Local-energy lower bounds in the M = 0⁺ sector of charges −3, −1, +3 with masses 1, 1, 2 in a plane

Particles 1, 2 and 3 have charges −3, −1, +3 and masses 1, 1, 2, and move in a continuous plane, with 1/r potentials. With ħ = 1,
H = p₁²/2 + p₂²/2 + p₃²/4 − 9/r₁ − 3/r₂ + 3/r₁₂,
where r₁ and r₂ are measured from particle 3 and p₃ = −p₁ − p₂.
The M = 0⁺ sector has angular momentum 0 and even parity under reflection. Its continuum starts at E∞ = −108, the 1s energy of the pair (1, 3), whose reduced mass is 2/3. Bound the bottom E₁ of its spectrum from below without knowing any higher level, with gaps relative to |E∞|.

Bounds are rounded outwards (lower ones down, upper ones up). Gaps come from the printed numbers, as does the final percentage, which is rounded up.

Barta's inequality. Take φ = exp(−S), which needn't be normalizable. Writing ψ = φf gives ⟨H⟩ = ∫ |φ|² Σᵢ|∇ᵢf|²/(2mᵢ) + ⟨Hφ/φ⟩, so E₁ is at least the infimum of the local energy Hφ/φ = V + Σᵢ(ΔᵢS − |∇ᵢS|²)/(2mᵢ). The poles of the potential V cancel if S's slope in each distance is exactly that pair's reduced mass times its attraction, divided by ½ (in a plane), here (2/3) × 9/0.5, (2/3) × 3/0.5 and −0.5 × 3/0.5. That gives S₀ = 12r₁ + 4r₂ − 3r₁₂ and, with θᵢ the angle at particle i,
Hφ/φ = −129 + 36 cos θ₁ + 12 cos θ₂ − 24 cos θ₃.
This is least on a straight line, since a stationary triangle would need all three cosines' coefficients to share a strict sign. With particle 1, 2 or 3 in the middle it is −177, −129 or −57, so E₁ ≥ −177. Dropping the repulsion and p₃² gives −180, which is worse. From above, 140 Hylleraas terms reach only −107.99957, so the bound is E₁ ≤ E∞ ≤ −108.0000.

Cubic corrections. Take S = S₀ + P/(ℓ² + r₁² + r₂²) with ℓ = 0.1, where the cubic P leaves those slopes unchanged wherever two particles meet. Hφ/φ is concave in P, so the best P solves a convex problem. Its terms were dropped one at a time, always the one least missed on a sample of triangles. The table admits them in the reverse order, and gives the best bound so far:
term added | E₁ ≥ | gap/|E∞|
r₁₂² | −177 | 0.64
r₂(r₁² − r₁₂²) | −156.5 | 0.45
r₁³ | −140 | 0.30
[r₁r₂(r₁ + r₂ − r₁₂) + r₁₂(r₁² + r₂²)/2] | −136.1 | 0.26
r₁(r₂² − r₁₂²) | −133.8 | 0.24
r₁₂³ | −129.3 | 0.20
r₁₂(r₁² − r₂²) | −126 | 0.17
r₂² | −122.9 | 0.14
r₂³ | −122.9 | 0.14
r₁² | −122.4 | 0.13
With all the terms, ℓ = 0.05 gives −126, ℓ = 0.4 gives −130.2 and ℓ = 0.9 gives −144.8.

Certificates. Clearing denominators turns Hφ/φ − E into a polynomial of degree 11, and its Bernstein coefficients are checked to be nonnegative on boxes of size and shape that cover all triangles, however large. With P's coefficients rounded, which can cost a little,
P = 0.19r₁₂² − 1.9r₂(r₁² − r₁₂²) proves E₁ ≥ −158.4;
P = 0.15r₁₂² − 2.2r₁³ − 1.1r₂(r₁² − r₁₂²) + 0.56[r₁r₂(r₁ + r₂ − r₁₂) + r₁₂(r₁² + r₂²)/2] proves E₁ ≥ −137.1;
P = 0.119r₂² + 0.091r₁₂² − 3.75r₁³ − 1.23r₁₂³ − 1.99r₁(r₂² − r₁₂²) − 3.71r₂(r₁² − r₁₂²) + 1.6r₁₂(r₁² − r₂²) + 3.47[r₁r₂(r₁ + r₂ − r₁₂) + r₁₂(r₁² + r₂²)/2] proves E₁ ≥ −123. On a few triangles, the local energy of S₀ compares as follows with that for the last P, whose three parts use the unrounded slopes:
r₁, r₂, r₁₂ | Hφ/φ for S₀ | S's three slopes | V | terms linear in S | quadratic term | Hφ/φ
0.03, 0.06, 0.03 | −177 | 11.5, 4.99, −1.87 | −250 | 295 | −163 | −118
0.03, 0.06, 0.06 | −116 | 11.7, 5.10, −1.02 | −300 | 339 | −123 | −84
0.03, 0.06, 0.09 | −57 | 12.0, 5.52, −0.617 | −317 | 371 | −87 | −33
0.03, 0.15, 0.12 | −177 | 11.8, 4.02, 0.204 | −295.0 | 311.7 | −138.2 | −121.5
0.06, 0.03, 0.03 | −129 | 10.1, 4.68, −1.49 | −150.0 | 227.2 | −110.7 | −33.5
0.06, 0.3, 0.3 | −116 | 11.7, 2.90, 1.09 | −150 | 149 | −115 | −116
0.09, 0.12, 0.15 | −98 | 9.99, 4.50, 0.786 | −105 | 93 | −98 | −110
0.15, 0.06, 0.12 | −115 | 8.39, 4.76, 0.824 | −85 | 122 | −89 | −52

What holds the cubic bound down at ℓ = 0.1. The dual optimum (uncertified) is a distribution over the triangles where Hφ/φ is least. Each row merges nearby triangles and shows the heaviest:
weight | r₁, r₂, r₁₂
44% | 0.078, 0.167, 0.222
18% | infinitely large, as 1.00 : 1.00 : ≈ 0 (flat)
17% | infinitely large, as ≈ 0 : 1.00 : 1.00 (flat)
12% | 0.0447, 0.0447, ≈ 0 (flat)
6% | 0.013, 0.138, 0.125 (flat)
3% | 0.0940, ≈ 0, 0.0940 (flat)
< 1% | all others

Higher degrees. Take S = S₀ + P/(ℓ² + r₁² + r₂²)ⁿ, with P of degree 2n + 1 and ℓ from a coarse scan:
n | coefficients | ℓ | E₁ ≥ | gap/|E∞| | seconds
1 | 10 | 0.1 | −122.4 | 0.13 | 2
2 | 40 | 0.1 | −108.65 | 0.0060 | 10
3 | 98 | 0.2 | −108.0269 | 2.5e-4 | 70
So −108.0269 ≤ E₁ ≤ −108.0000. That doesn't decide whether particle 2 binds, but any binding is under 0.025% of |E∞|.